A quantum dot of 20 unit cubes in three layers

Layer 1:
· · A ·
· · B ·
C D E ·
F · · ·

Layer 2:
· · G H
I J K L
M N O P
· · · ·

Layer 3:
· · · ·
· · · ·
Q R S T
· · · ·

Layers are stacked along z, with x to the right and y up the page. Bound the lowest eigenvalue λ of the continuum −∇² in the union of A to T, with ψ = 0 on its surface. Is the seven-point finite-difference eigenvalue a bound here?

Bounds are rounded outwards (lower ones down, upper ones up). Gaps come from the printed bounds.

Enlarging the dot lowers λ, so the enclosing 4×4×3 box gives λ ≥ π²(1/16 + 1/16 + 1/9) ≥ 2.330. The ball of the same volume 20, with a radius just under 1.6839, lies lower too (Faber–Krahn), so λ ≥ π²/1.6839² ≥ 3.480. Along a wall-to-wall chord of length ℓ, the kinetic energy is at least π²/ℓ² per unit probability. Summed over the axis-parallel chords through a point, 1/ℓ² is 1/16 + 1/9 + 1/9 = 41/144 in O; 1/9 + 1/9 + 1/9 = 1/3 in E; 1/16 + 1/9 + 1/4 = 61/144 in K, M, N and P; 1/9 + 1/9 + 1/4 = 17/36 in C; 1/9 + 1/4 + 1/4 = 11/18 in G; 1/16 + 1/9 + 1 = 169/144 in L, Q, R and S; and no less in A, B, D, F, H, I, J and T. So λ ≥ 41π²/144 ≥ 2.810.

A plane section, which costs at least its own lowest level (certified separately), can replace two of the chords. Each cube then pays for its section and for the chord normal to it.

normal | sections and their lower bounds | a cheapest cube | λ ≥
x | ABEGKOS 3.47; CFIMQ 7.68; DJNR 8.10; HLPT 9.35 | K: 3.47 + π²/16 | 4.08
y | CDEMNOPQRST 1.94; BIJKL 8.03; AGH 9.58; F 19.73 | E: 1.94 + π²/9 | 3.03
z | GHIJKLMNOP 2.53; ABCDEF 8.91; QRST 10.48 | M: 2.53 + π²/9 | 3.62

The inscribed 3×1×3 box CDEMNOQRS gives λ ≤ 11π²/9 ≤ 12.07. A better trial state mixes the normalized ground states of four boxes, each extended by zero: u₁ on CDEMNOQRS (3×1×3, level 12.07), u₂ on IJKLMNOP (4×2×1, level 12.96), u₃ on MNOPQRST (4×1×2, level 12.96) and u₄ on ABEGKO (1×3×2, level 13.44). Where they overlap, (∫uᵢuⱼ, ∫∇uᵢ·∇uⱼ) is (0.383, 1.61) for u₁u₂; (0.722, 8.37) for u₁u₃; (0.103, 0.342) for u₁u₄; (0.360, 2.00) for u₂u₃; (0.281, 1.18) for u₂u₄; (0.0660, −0.0498) for u₃u₄. These are rounded to the safe side, and ψ = 5u₁ + 5u₂ + u₃ + 3u₄ has ∫ψ² ≥ 101.886 and ∫|∇ψ|² ≤ 989.2312, so λ ≤ 9.710.

Hersch's method gives each shared face its own number p, and adds p∫ψ² over that face to the energy on one side and −p∫ψ² on the other, which changes nothing in total. Each cube then separates into intervals with these Robin coefficients at their ends (∞ at walls), and λ is at least the lowest cube's level. The table gives each interval's two coefficients and its ground state, with rounded constants and coordinates measured within the cube, and adds up the exact levels, each rounded down.

cube | x ends: ground state | y | z | level ≥
A | (∞, ∞): sin(πx) | (−1.4, ∞): sinh(1.14(1−y)) | (∞, −1.4): sinh(1.14z) | 9.86 − 1.31 − 1.31 = 7.24
B | (∞, ∞): sin(πx) | (−0.6, 1.4): sinh(0.178(1−y) + 0.13) | (∞, −1.7): sinh(1.55z) | 9.86 − 0.04 − 2.42 = 7.40
C | (∞, −0.4): sin(1.26x) | (3.5, ∞): sin(2.52(1−y)) | (∞, −1.2): sinh(0.790z) | 1.59 + 6.34 − 0.63 = 7.30
D | (0.4, −1.1): cosh(1.20x + 0.35) | (∞, ∞): sin(πy) | (∞, −1.3): sinh(0.978z) | −1.45 + 9.86 − 0.96 = 7.45
E | (1.1, ∞): sin(2.06(1−x)) | (∞, 0.6): sin(1.88y) | (∞, −1.1): sinh(0.553z) | 4.24 + 3.53 − 0.31 = 7.46
F | (∞, ∞): sin(πx) | (∞, −3.5): sinh(3.49y) | (∞, ∞): sin(πz) | 9.86 − 12.21 + 9.86 = 7.51
G | (∞, 1.8): sin(2.25x) | (−1.7, ∞): sinh(1.55(1−y)) | (1.4, ∞): sin(2.15(1−z)) | 5.04 − 2.42 + 4.61 = 7.23
H | (−1.8, ∞): sinh(1.68(1−x)) | (−0.9, ∞): sin(0.542(1−y)) | (∞, ∞): sin(πz) | −2.82 + 0.29 + 9.86 = 7.33
I | (∞, −0.9): sin(0.542x) | (−1.8, ∞): sinh(1.68(1−y)) | (∞, ∞): sin(πz) | 0.29 − 2.82 + 9.86 = 7.33
J | (0.9, −1.1): cosh(1.13x + 1.1) | (−1.4, ∞): sinh(1.14(1−y)) | (∞, ∞): sin(πz) | −1.27 − 1.31 + 9.86 = 7.28
K | (1.1, 1.7): cos(1.49x − 0.64) | (−0.6, 1.7): sin(0.242(1−y) + 0.14) | (1.7, ∞): sin(2.22(1−z)) | 2.21 + 0.05 + 4.94 = 7.20
L | (−1.7, ∞): sinh(1.55(1−x)) | (−0.6, 0.9): sinh(0.467(1−y) + 0.58) | (∞, ∞): sin(πz) | −2.42 − 0.22 + 9.86 = 7.22
M | (∞, −1): x | (∞, 1.8): sin(2.25y) | (1.2, 1.7): cos(1.51z − 0.67) | 5.04 + 2.29 = 7.33
N | (1, −0.4): sin(0.408x + 0.39) | (∞, 1.4): sin(2.15y) | (1.3, 1.9): cos(1.57z − 0.69) | 0.16 + 4.61 + 2.46 = 7.23
O | (0.4, 1.4): cos(1.19x − 0.32) | (∞, 0.6): sin(1.88y) | (1.1, 1.9): cos(1.52z − 0.63) | 1.41 + 3.53 + 2.31 = 7.25
P | (−1.4, ∞): sinh(1.14(1−x)) | (∞, 0.6): sin(1.88y) | (∞, 1.9): sin(2.27z) | −1.31 + 3.53 + 5.14 = 7.36
Q | (∞, −1): x | (∞, ∞): sin(πy) | (−1.7, ∞): sinh(1.55(1−z)) | 9.86 − 2.42 = 7.44
R | (1, −0.1): cos(0.781x − 0.91) | (∞, ∞): sin(πy) | (−1.9, ∞): sinh(1.80(1−z)) | 0.60 + 9.86 − 3.24 = 7.22
S | (0.1, 0.7): cos(0.825x − 0.12) | (∞, ∞): sin(πy) | (−1.9, ∞): sinh(1.80(1−z)) | 0.67 + 9.86 − 3.24 = 7.29
T | (−0.7, ∞): sin(0.921(1−x)) | (∞, ∞): sin(πy) | (−1.9, ∞): sinh(1.80(1−z)) | 0.84 + 9.86 − 3.24 = 7.46

Hence λ ≥ 7.20, set by K, which beats the planes' 4.08. Subdividing tightens this. Each row below uses the optimal p on its grid for the lower bound, and Rayleigh–Ritz with piecewise triquadratic functions for the upper one. Graded parts grow as 1:3:5 from both ends.

parts per side | numbers p | functions | lower | upper | gap/upper | time
1 | 30 | 61 | 7.29 | 8.48 | 14% | 10 ms
2 equal | 360 | 843 | 7.51 | 8.29 | 9.4% | 80 ms
4 equal | 3360 | 8407 | 7.82 | 8.21 | 4.8% | 1.6 s
4 graded | 3360 | 8407 | 7.92 | 8.18 | 3.2% | 1.5 s
6 graded | 11880 | 30371 | 8.03 | 8.17 | 1.7% | 14 s

On a box, the seven-point Laplacian always underestimates λ. On this region it gives, in floating point:

spacing | inner points | eigenvalue | verdict
1/2 | 61 | 8.43 | too high
1/3 | 302 | 8.51 | too high
1/4 | 843 | 8.46 | too high
1/6 | 3305 | 8.37 | too high
1/8 | 8407 | 8.31 | too high

So it is not a lower bound here.